H at 0.5 bohr from a hard wall: a lower bound from the local energy, built term by term

An electron moves at distance r from a nucleus of charge 1 fixed at the origin. A hard wall confines it to z ≥ −0.5. E is the ground-state energy. In atomic units
  H = −∇²/2 + V, with V = −1/r.
A large variational calculation gives E ≈ −0.180497 (computed), and the continuum starts at 0. The task is to prove a lower bound without a basis set.

The configurations are |z| ≤ r with z ≥ −0.5. The lowest state is unique and has no nodes, so it is a function of r and z. With Δ = ∇²,
  |∇r|² = 1, |∇z|² = 1, ∇r·∇z = z/r, Δr = 2/r, Δz = 0.

The local energy of φ = exp(−S) is
  W = Hφ/φ = V + ΔS/2 − |∇S|²/2.
For any state ψ of this form, integration by parts gives ⟨ψ|H − W|ψ⟩ = ∫|∇ψ − ψ∇φ/φ|²/2 ≥ 0, so E ≥ inf W (Barta's inequality). Here S must be finite inside the region. It may have cusps, but no kink across a surface, which would add a delta function to W. W is concave in the coefficients of S, so optimizing them is a convex problem with one constraint for each configuration, and only a few constraints are active. Adding a multiple of f to S changes W at the rate Δf/2 − ∇S·∇f. It can raise the best bound by at most its coefficient times the sum of these rates, weighted by the active constraints' Lagrange multipliers. Limits are for ε → 0⁺. Where W diverges, the constraint is that its leading coefficient is not negative, and the rates are those of that coefficient. The rates use the printed coefficients. Multipliers and optimized values are only computed. The multipliers add up to 1, apart from those where W diverges, and negligible ones are left out. “Proved” means that W ≥ the bound, with its denominators cleared, was verified rigorously for all configurations by Bernstein subdivision. Proved bounds are rounded down, and the gaps and their percentages come from the bounds and E as printed.

Start with S = αr + βz + γ ln(0.5 + z), for which
  W = (α − 1)/r − α²/2 − γ/(2(0.5 + z)²) − (β + γ/(0.5 + z))²/2 − αz(β + γ/(0.5 + z))/r.
With γ = −0.005, β = 0 and α = 1, E ≥ −0.51 is proved, which leaves a gap of 0.33 to the computed E.
At the optimum, the active constraints are:
  (1) r = 1/ε² + 1/ε, z = 1/ε (far away, at 90° to +z): W → −α²/2 − β²/2, multiplier 0.9993
  (2) r = 2/ε, z = 1/ε (far away, at 60° to +z): W → −α²/2 − αβ/2 − β²/2, multiplier 0.0007
  (3) r = ε, z = 0 (at the origin, at 90° to +z): εW → α − 1, multiplier 1

Each new term comes from a scan of simple ones, with constants sized from the variational wave function. Every candidate in turn is added, with all the coefficients roughly optimized, and one is picked by how much of the gap it closes, with a penalty for a long Δf. The other candidates shown are sampled afterwards, favouring those that gain, but leaving out any that beat it or nearly tie. Pairs of the candidates shown are tried too, though some may be skipped. A pair is kept only if it looks clearly better than those tried that include the term picked and have no tiny coefficient. The search also tries dropping a term that it added earlier, or changing any constant in it. These tries are reported only when they are adopted.

Round 1. About 50 candidates are tried for a term δf, including these:
  f = 1/(3 + r − z), Δf = −2/(r(3 + r − z)²) + 4/(3 + r − z)³ − 4z/(r(3 + r − z)³).
  f = z/(1 + r), Δf = 2z/(1 + r)³ − 4z/(r(1 + r)²).
  f = 1/(2 + r + z), Δf = −2/(r(2 + r + z)²) + 4/(2 + r + z)³ + 4z/(r(2 + r + z)³).
  f = ln(1 + r), Δf = 2/(r(1 + r)) − 1/(1 + r)².
  f = r², Δf = 6. It makes ε²W → −2δ² at r = 1/ε, z = 0, so δ = 0.
  f = ln(2 + r + z), Δf = 4/(r(2 + r + z)²).
  f = r² − z², Δf = 4. It makes ε²W → −2δ² at r = 1/ε, z = 0, so δ = 0.
With all the coefficients optimized again:
  f | rates at (1), (2), (3) | weighted sum | best δ | bound
  1/(3 + r − z) | 0, 0, −0.11 | −0.11 | −1.6 | −0.44
  z/(1 + r) | 0, 0, 0 | 0 | no gain (meaning under about 1% of what is left to gain)
  1/(2 + r + z) | 0, 0, −0.25 | −0.25 | −2.3 | −0.23
  ln(1 + r) | 0, 0, 1 | 1 | 0.68 | −0.31
  ln(2 + r + z) | 0, 0, 0.5 | 0.5 | 1.1 | −0.25
Keep 1/(2 + r + z), so that S = αr + βz + γ ln(0.5 + z) + δ/(2 + r + z).
With δ = −2.3, γ = −0.8, β = −0.02 and α = 0.677, E ≥ −0.231 is proved, which leaves a gap of 0.051.
At the optimum, the active constraints are:
  (1) r = 1, z = 1 (along +z): multiplier 0.52
  (2) r = 1/ε + 5, z = 5 (far away, at 90° to +z): W → −α²/2 − β²/2 − 2βγ/11 − 2γ²/121 − 2γ/121, multiplier 0.45
  (3) r = 0.27, z = −0.27 (along −z): multiplier 0.03
Constraint (1) lies on r = z, where
  W = (α − 1)/z − γ/(2(0.5 + z)²) − δ/(z(2 + 2z)²) + 4δ/(2 + 2z)³ − (α + β + γ/(0.5 + z) − 2δ/(2 + 2z)²)²/2.

Round 2. About 50 candidates are tried for a term ηf, including these:
  f = z²/(1 + r), Δf = 2/(1 + r) − 6z²/(r(1 + r)²) + 2z²/(1 + r)³.
  f = 1/(20 + r + z), Δf = −2/(r(20 + r + z)²) + 4/(20 + r + z)³ + 4z/(r(20 + r + z)³).
  f = 1/(3.5 + z), Δf = 2/(3.5 + z)³.
  f = ln(20 + z²), Δf = 2/(20 + z²) − 4z²/(20 + z²)².
  f = 1/(3 + r − z).
  f = ln(5 + r²), Δf = 6/(5 + r²) − 4r²/(5 + r²)².
  f = z/(5 + r²), Δf = 8r²z/(5 + r²)³ − 10z/(5 + r²)².
With all the coefficients optimized again:
  f | rates at (1), (2), (3) | weighted sum | best η | bound
  z²/(1 + r) | −0.43, 0, −1.3 | −0.26 | −0.028 | −0.226
  1/(20 + r + z) | 0.0000086, 0, −0.0093 | −0.00027 | −23 | −0.226
  1/(3.5 + z) | 0.031, −0.00066, −0.37 | 0.0047 | 2.1 | −0.221
  ln(20 + z²) | 0.0039, 0.034, −0.063 | 0.015 | 0.87 | −0.222
  1/(3 + r − z) | −0.11, 0, 0.46 | −0.043 | −0.21 | −0.225
  ln(5 + r²) | 0.31, 0, 0.14 | 0.17 | 0.21 | −0.218
  z/(5 + r²) | −0.17, 0, 0.85 | −0.063 | −0.54 | −0.216
Some of their pairs, including the one that looked best, as ηf + ζg:
  f | g | best η, ζ | bound
  1/(3.5 + z) | ln(5 + r²) | 2.7, 0.19 | −0.209
  1/(3 + r − z) | z/(5 + r²) | 0.33, −0.60 | −0.213
  z²/(1 + r) | 1/(3 + r − z) | 0.0058, −0.23 | −0.225
  z²/(1 + r) | ln(5 + r²) | 0.025, 0.27 | −0.217
Keep 1/(3.5 + z) and ln(5 + r²), so that S = αr + βz + γ ln(0.5 + z) + δ/(2 + r + z) + η/(3.5 + z) + ζ ln(5 + r²).
With ζ = 0.2, η = 3, δ = −2.6, γ = −0.74, β = 0.041 and α = 0.573, E ≥ −0.21 is proved, which leaves a gap of 0.030.
At the optimum, the active constraints are:
  (1) r = 2.49, z = 0.78 (at 72° to +z): multiplier 0.44
  (2) r = 3.7, z = 3.7 (along +z): multiplier 0.34
  (3) r = 0.85, z = 0.85 (along +z): multiplier 0.2
  (4) r = 0.27, z = −0.27 (along −z): multiplier 0.02
Constraint (4) lies on r = −z, where
  W = −(4α − δ − 4)/(4z) − γ/(2(0.5 + z)²) + 3ζ/(5 + z²) − 2ζz²/(5 + z²)² + η/(3.5 + z)³ − (α − β − γ/(0.5 + z) − 2ζz/(5 + z²) + η/(3.5 + z)²)²/2.

Round 3. About 45 candidates are tried for a term κf, including these:
  f = ln(1 + r − z), Δf = 2/(r(1 + r − z)²).
  f = ln(2 + r² − z²), Δf = 8/(2 + r² − z²)².
  f = z²/(1 + r).
  f = z³/(1 + r)³, Δf = 6z/(1 + r)³ − 24z³/(r(1 + r)⁴) + 12z³/(1 + r)⁵.
  f = ln(50 + r²), Δf = 6/(50 + r²) − 4r²/(50 + r²)².
  f = ln(20 + r² − z²), Δf = 80/(20 + r² − z²)².
  f = z/(3 + r)², Δf = 6z/(3 + r)⁴ − 8z/(r(3 + r)³).
With all the coefficients optimized again:
  f | rates at (1), (2), (3), (4) | weighted sum | best κ | bound
  ln(1 + r − z) | −0.29, 0.27, 1.2, −3.7 | 0.13 | 0.031 | −0.2067
  ln(2 + r² − z²) | −0.38, 1, 1, 1 | 0.39 | 0.016 | −0.2073
  z²/(1 + r) | 0.43, −0.65, −0.34, −1.2 | −0.12 | −0.083 | −0.2046
  z³/(1 + r)³ | 0.066, −0.14, −0.23, 0.25 | −0.060 | −0.074 | −0.2067
  ln(50 + r²) | −0.00064, −0.020, 0.047, 0.016 | 0.0026 | no gain
  ln(20 + r² − z²) | −0.072, 0.1, 0.1, 0.1 | 0.024 | 0.071 | −0.2076
  z/(3 + r)² | 0.013, −0.0066, −0.072, 0.42 | −0.0025 | −0.35 | −0.2083
Keep z²/(1 + r), so that S = αr + βz + γ ln(0.5 + z) + δ/(2 + r + z) + η/(3.5 + z) + ζ ln(5 + r²) + κz²/(1 + r).
With κ = −0.08, ζ = 0.3, η = 5, δ = −3, γ = −0.785, β = 0.193 and α = 0.494, E ≥ −0.205 is proved, which leaves a gap of 0.025.
At the optimum, the active constraints are:
  (1) r = 1.98, z = 0.8 (at 66° to +z): multiplier 0.48
  (2) r = 4.4, z = 3.9 (at 28° to +z): multiplier 0.4
  (3) r = 0.6, z = 0.6 (along +z): multiplier 0.11
  (4) r = 0.3, z = −0.3 (along −z): multiplier 0.01

Round 4. About 45 candidates are tried for a term νf, including these:
  f = z³/(10 + r)², Δf = 6z/(10 + r)² − 16z³/(r(10 + r)³) + 6z³/(10 + r)⁴.
  f = z/(10 + r²), Δf = 8r²z/(10 + r²)³ − 10z/(10 + r²)².
  f = ln(5 + r² − z²), Δf = 20/(5 + r² − z²)².
  f = r². It makes ε²W → −2ν² at r = 1/ε, z = 0, so ν = 0.
  f = z/(3 + r), Δf = 2z/(3 + r)³ − 4z/(r(3 + r)²).
  f = 1/(0.3 + r − z), Δf = −2/(r(0.3 + r − z)²) + 4/(0.3 + r − z)³ − 4z/(r(0.3 + r − z)³).
  f = z³/(1 + r)³.
The rates are left out, because not all their weighted sums are reliable.
With all the coefficients optimized again:
  f | best ν | bound
  z³/(10 + r)² | −0.084 | −0.2043
  z/(10 + r²) | 0.54 | −0.2023
  ln(5 + r² − z²) | no gain
  z/(3 + r) | 0.33 | −0.2036
  1/(0.3 + r − z) | no gain
  z³/(1 + r)³ | 0.20 | −0.2033
Some of their pairs, including the one that looked best, as νf + τg:
  f | g | best ν, τ | bound
  z/(10 + r²) | z³/(1 + r)³ | 0.92, 0.27 | −0.1994
  z/(10 + r²) | z/(3 + r) | 0.61, −0.058 | −0.2023
  1/(0.3 + r − z) | z³/(1 + r)³ | −0.0047, 0.57 | −0.1974
  z/(10 + r²) | ln(5 + r² − z²) | 0.54, −0.0055 | −0.2022
Keep 1/(0.3 + r − z) and z³/(1 + r)³, so that S = αr + βz + γ ln(0.5 + z) + δ/(2 + r + z) + η/(3.5 + z) + ζ ln(5 + r²) + κz²/(1 + r) + ν/(0.3 + r − z) + τz³/(1 + r)³.
With τ = 0.6, ν = −0.005, κ = −0.39, ζ = 0.5, η = 7.9, δ = −3.3, γ = −0.909, β = 0.521 and α = 0.3504, E ≥ −0.1979 is proved, which leaves a gap of 0.017.

In all, S = 0.3504r + 0.521z − 0.909 ln(0.5 + z) − 3.3/(2 + r + z) + 7.9/(3.5 + z) + 0.5 ln(5 + r²) − 0.39z²/(1 + r) − 0.005/(0.3 + r − z) + 0.6z³/(1 + r)³
gives E ≥ −0.1979. The gap is 5.3% of the first one, and 9.6% of the binding energy. Optimized, all the terms give −0.1974, and leaving out one that was added earlier would give:
  without 1/(2 + r + z): −0.46
  without 1/(3.5 + z): −0.215
  without ln(5 + r²): −0.220
  without z²/(1 + r): −0.206
  without 1/(0.3 + r − z): −0.203